A ladder of bounds on the lowest ¹Σ⁺, ³Σ⁺ and ³Π levels of BHeH⁶⁺ (line with spacings R and 2R, R = 1 bohr)

Two electrons move in the continuum around fixed nuclei: H, B and He lie on a line in that order, with spacings R and 2R, where R = 1. In atomic units Ĥ = h₁ + h₂ + 1/r₁₂, with h = −∇²/2 − 1/r_H − 5/r_B − 2/r_He. Energies omit the nuclear repulsion, 5/1 + 10/2 + 2/3 ≈ 10.667. The point group is C∞v, of whose rotations about the z axis only multiples of 45° are used to sort the states. In each of the sectors ¹Σ⁺ (totally symmetric), ³Σ⁺ and ³Π (transforming like x), the levels are E₀ ≤ E₁ ≤ …, with each multiplet counted once. Enclose E₀.

Bounds are rounded outwards (lower ones and ρ down, upper ones up). Percentage gaps come from the printed numbers.

The simplest bound unites the centres. With the hydrogen-like g_A = −∇²/2 − 8/r_A, h = (1/8)g_H + (5/8)g_B + (1/4)g_He, so dropping the repulsion and filling each g's shells gives at least −64 for singlets (1s²) and −40 for triplets (1s 2s). The states of h below −2.02 are counted by the eigenvalues above 1 of its Birman–Schwinger kernel. Expanding that in 1518 Sturmians, with a bound on the rest, shows that eigenvalue number 19 is at most 0.962, so there are only 18: 8×σ + 4×π + δ. Gaussian orbitals |i⟩ approximate those, and 6×σ + 3×π + δ more allow for correlation. Bounds on their residuals prove h ≥ Σ eᵢ|i⟩⟨i| − 2.02(1 − P), where P projects on all 32. These are the main ones used below, with their radius about the centre of charge, their mean inverse distance from each kind of centre (which shows where they sit) and their e:

orbital | √⟨r²⟩ | ⟨1/r_H⟩ | ⟨1/r_B⟩ | ⟨1/r_He⟩ | e
1σ | 0.513 | 1.00 | 5.00 | 0.50 | −14.503
2σ | 1.22 | 1.29 | 1.20 | 0.69 | −5.490
3σ | 1.38 | 0.90 | 1.11 | 0.95 | −5.200
1π | 1.08 | 0.82 | 1.32 | 0.48 | −4.882
4σ | 1.5 | 0.49 | 0.92 | 1.53 | −4.326
2π | 1.8 | 0.55 | 0.65 | 0.65 | −3.057
5σ | 1.9 | 0.87 | 0.75 | 0.49 | −2.948
3π | 2.3 | 0.58 | 0.68 | 0.37 | −2.594
4π | 2.4 | 0.47 | 0.50 | 0.57 | −2.105

¹Σ⁺ has 14·15/2 (σ⊗σ) + 7·8/2 (π⊗π) + 2·3/2 (δ⊗δ) = 136 configurations. ³Σ⁺ has 14·13/2 (σ⊗σ) + 7·6/2 (π⊗π) + 2·1/2 (δ⊗δ) = 113 configurations. ³Π has 14·7 (σ⊗π) + 7·2 (π⊗δ) = 112 configurations. Without repulsion a configuration has its bare energy, the sum of its e. A state with an electron outside P is only known to lie above −14.503 − 2.02 = −16.523, a ceiling on every bound from these orbitals. Bazley's projection restores part of the repulsion: by Cauchy–Schwarz, 1/r₁₂ is at least the operator that is (Q r₁₂ Q)⁻¹ on a set Q of configurations and 0 elsewhere, so that replacement lowers every level.

Alone in Q, a configuration is lifted by 1/⟨r₁₂⟩, which is less than its true ⟨1/r₁₂⟩, while the others stay at their bare energies. The lowest few are:

sector | configuration | bare | ⟨r₁₂⟩ | bare + 1/⟨r₁₂⟩ | ⟨1/r₁₂⟩
¹Σ⁺ | (1σ)² | −14.503 − 14.503 = −29.006 | 0.4376 | −26.72 | 3.12
¹Σ⁺ | 1σ 2σ | −14.503 − 5.490 = −19.993 | 1.080 | −19.07 | 1.24
¹Σ⁺ | 1σ 3σ | −14.503 − 5.200 = −19.703 | 1.375 | −18.98 | 1.04
¹Σ⁺ | 1σ 4σ | −14.503 − 4.326 = −18.829 | 1.656 | −18.23 | 0.896
³Σ⁺ | 1σ 2σ | −14.503 − 5.490 = −19.993 | 1.131 | −19.11 | 1.08
³Σ⁺ | 1σ 3σ | −14.503 − 5.200 = −19.703 | 1.390 | −18.98 | 0.865
³Σ⁺ | 1σ 4σ | −14.503 − 4.326 = −18.829 | 1.674 | −18.23 | 0.772
³Σ⁺ | 1σ 5σ | −14.503 − 2.948 = −17.451 | 1.705 | −16.86 | 0.727
³Π | 1σ 1π | −14.503 − 4.882 = −19.385 | 1.017 | −18.40 | 1.18
³Π | 1σ 2π | −14.503 − 3.057 = −17.560 | 1.815 | −17.01 | 0.645
³Π | 1σ 3π | −14.503 − 2.594 = −17.097 | 2.035 | −16.61 | 0.638
³Π | 1σ 4π | −14.503 − 2.105 = −16.608 | 2.389 | −16.19 | 0.493

With Q made of all configurations of the lowest orbitals (21 s in all), each sector's first two levels are bounded as follows:

orbitals | size of Q in ¹Σ⁺ | E₀ ≥ | E₁ ≥ | size of Q in ³Σ⁺ | E₀ ≥ | E₁ ≥ | size of Q in ³Π | E₀ ≥ | E₁ ≥
1 | 1 | −26.721 | −19.993 | 0 | −19.993 | −19.703 | 0 | −19.385 | −17.560
2 | 3 | −26.717 | −19.703 | 1 | −19.703 | −19.109 | 0 | −19.385 | −17.560
3 | 6 | −26.669 | −19.135 | 3 | −19.157 | −18.898 | 0 | −19.385 | −17.560
5 | 7 | −26.664 | −19.135 | 3 | −19.157 | −18.898 | 3 | −18.398 | −17.560
8 | 13 | −26.635 | −19.110 | 7 | −19.135 | −18.895 | 8 | −18.389 | −17.097
12 | 25 | −26.621 | −19.095 | 16 | −19.121 | −18.867 | 14 | −18.388 | −17.097
18 | 47 | −26.609 | −19.092 | 34 | −19.119 | −18.864 | 36 | −18.355 | −16.995
26 | 79 | −26.549 | −19.075 | 61 | −19.106 | −18.831 | 72 | −18.312 | −16.967
32 | 136 | −26.269 | −19.060 | 113 | −19.094 | −18.799 | 112 | −18.279 | −16.962

For a normalized ψ of K symmetrized correlated Gaussians, λ = ⟨Ĥ⟩ is an upper bound and r = (Ĥ − λ)ψ is the residual. If λ < ρ ≤ E₁, then (Ĥ − E₀)(Ĥ − ρ) ≥ 0, which gives Temple's E₀ ≥ λ − ‖r‖²/(ρ − λ). Even with half its kinetic energy, h is certified to stay above −30. So with T the electrons' kinetic energy and any s > 0, Ĥ + c ≥ (T + s)/2 for c = 60 + s/2. Dividing the product by Ĥ + c discounts the residual's short wavelengths, and gives the weighted bound E₀ ≥ λ − μ(ρ + c)/(ρ − λ) for a certified μ ≥ 2⟨r|(T + s)⁻¹|r⟩. Both norms are rounded up far enough to cover the rounding of λ.

¹Σ⁺ has ρ = −19.06, s = 20 and c = 70:

K | λ | ‖r‖² | μ | Temple's bound | weighted bound | seconds
2 | −25.507 | 299 | 1.10 | −71.9 | −34.199 | 0.1
4 | −25.914 | 187 | 0.262 | −53.2 | −27.862 | 0.2
8 | −26.019 | 97.6 | 0.0352 | −40.1 | −26.277 | 0.4
16 | −26.0327 | 45.9 | 0.00548 | −32.62 | −26.0728 | 0.9
32 | −26.03485 | 17.4 | 0.000522 | −28.53 | −26.03867 | 1.9
64 | −26.035056 | 5.71 | 2.81×10⁻⁵ | −26.854 | −26.035262 | 4.5
128 | −26.0350668 | 3.24 | 2.52×10⁻⁶ | −26.500 | −26.0350853 | 13

In the last row ρ − λ = 6.9750668, so the weighted bound subtracts 2.52×10⁻⁶·50.94/6.9750668 ≤ 0.0000185.

³Σ⁺ has ρ = −18.799, s = 20 and c = 70:

K | λ | ‖r‖² | μ | Temple's bound | weighted bound | seconds
4 | −18.822 | 132 | 0.293 | −5758.0 | −671.079 | 0.2
8 | −18.982 | 89.4 | 0.109 | −507.6 | −49.479 | 0.3
16 | −19.053 | 63.9 | 0.0535 | −270.7 | −29.838 | 0.7
32 | −19.081 | 28.2 | 0.00910 | −119.1 | −20.734 | 1.4
64 | −19.0860 | 13.6 | 0.00105 | −66.5 | −19.2734 | 3.7
128 | −19.0864 | 5.75 | 7.84×10⁻⁵ | −39.1 | −19.1004 | 11
256 | −19.08650 | 2.51 | 1.04×10⁻⁵ | −27.82 | −19.08836 | 39

In the last row ρ − λ = 0.28750, so the weighted bound subtracts 1.04×10⁻⁵·51.201/0.28750 ≤ 0.00186.

³Π has ρ = −16.962, s = 20 and c = 70 (its Gaussians also reach ³Φ, which Bazley's bound puts above −16.523):

K | λ | ‖r‖² | μ | Temple's bound | weighted bound | seconds
4 | −18.127 | 127 | 0.227 | −127.2 | −28.462 | 0.2
8 | −18.237 | 68.6 | 0.0382 | −72.1 | −19.827 | 0.5
16 | −18.259 | 35.8 | 0.00953 | −45.9 | −18.649 | 1.1
32 | −18.2640 | 16.6 | 0.00132 | −31.1 | −18.3178 | 2.5
64 | −18.26467 | 5.73 | 0.000224 | −22.67 | −18.27380 | 6.0
128 | −18.26474 | 4.02 | 5.85×10⁻⁵ | −21.36 | −18.26713 | 19
256 | −18.264769 | 2.71 | 1.38×10⁻⁵ | −20.35 | −18.265331 | 74

In the last row ρ − λ = 1.302769, so the weighted bound subtracts 1.38×10⁻⁵·53.038/1.302769 ≤ 0.000562.

Here are the lower bounds together. In brackets is each one's gap to the best upper bound, relative to the ionization energy (the ion's ground energy, from a separate trial function, less this level's upper bound: −14.502 + 26.035 = 11.533 for ¹Σ⁺, −14.502 + 19.086 = 4.584 for ³Σ⁺, −14.502 + 18.264 = 3.762 for ³Π).

method | ¹Σ⁺ | ³Σ⁺ | ³Π
united centres | −64 (329%) | −40 (456%) | −40 (578%)
bare | −29.006 (26%) | −19.993 (20%) | −19.385 (30%)
Bazley, one configuration | −26.721 (5.9%) | −19.703 (13%) | −18.402 (3.6%)
Bazley, 32 orbitals | −26.269 (2.0%) | −19.094 (0.16%) | −18.279 (0.38%)
Temple | −26.500 (4.0%) | −27.82 (191%) | −20.35 (55%)
weighted | −26.0350853 (0.00016%) | −19.08836 (0.041%) | −18.265331 (0.015%)
E₀ ∈ | [−26.0350853, −26.0350668] | [−19.08836, −19.08650] | [−18.265331, −18.264769]

³Σ⁺ − ¹Σ⁺ is in [6.9467068, 6.9485853], and the first row whose bound on ³Σ⁺ proves that order is "bare". ³Π − ¹Σ⁺ is in [7.7697358, 7.7703163], and the first row whose bound on ³Π proves that order is "bare". Adding at least 10.666 for the centres puts ¹Σ⁺ above −15.370, at least 6.602 above separated ground-state B³⁺ + He²⁺ + H⁺ (at most −(5 − 5/16)² ≤ −21.972, by a screened 1s² trial function). Adding at least 10.666 for the centres puts ³Σ⁺ above −8.423, at least 6.077 above separated ground-state B⁴⁺ + He⁺ + H⁺ (−25/2 − 2 = −14.5). The lowest triplet is ³Σ⁺, as the same methods give ³Π ≥ −18.265331, ³Δ ≥ −16.609 and at least −16.523 in every other sector. The last trial functions have these means, which are not bounds (Σ runs over the electrons, and equivalent centres are averaged):

state | kinetic energy | r₁₂ | 1/r₁₂ | Σ1/r_H | Σ1/r_B | Σ1/r_He
¹Σ⁺ | 22.023 | 0.483 | 2.814 | 2.014 | 9.372 | 0.998
³Σ⁺ | 14.516 | 1.65 | 0.722 | 1.535 | 5.751 | 2.017
³Π | 15.000 | 1.15 | 1.051 | 1.779 | 6.117 | 0.976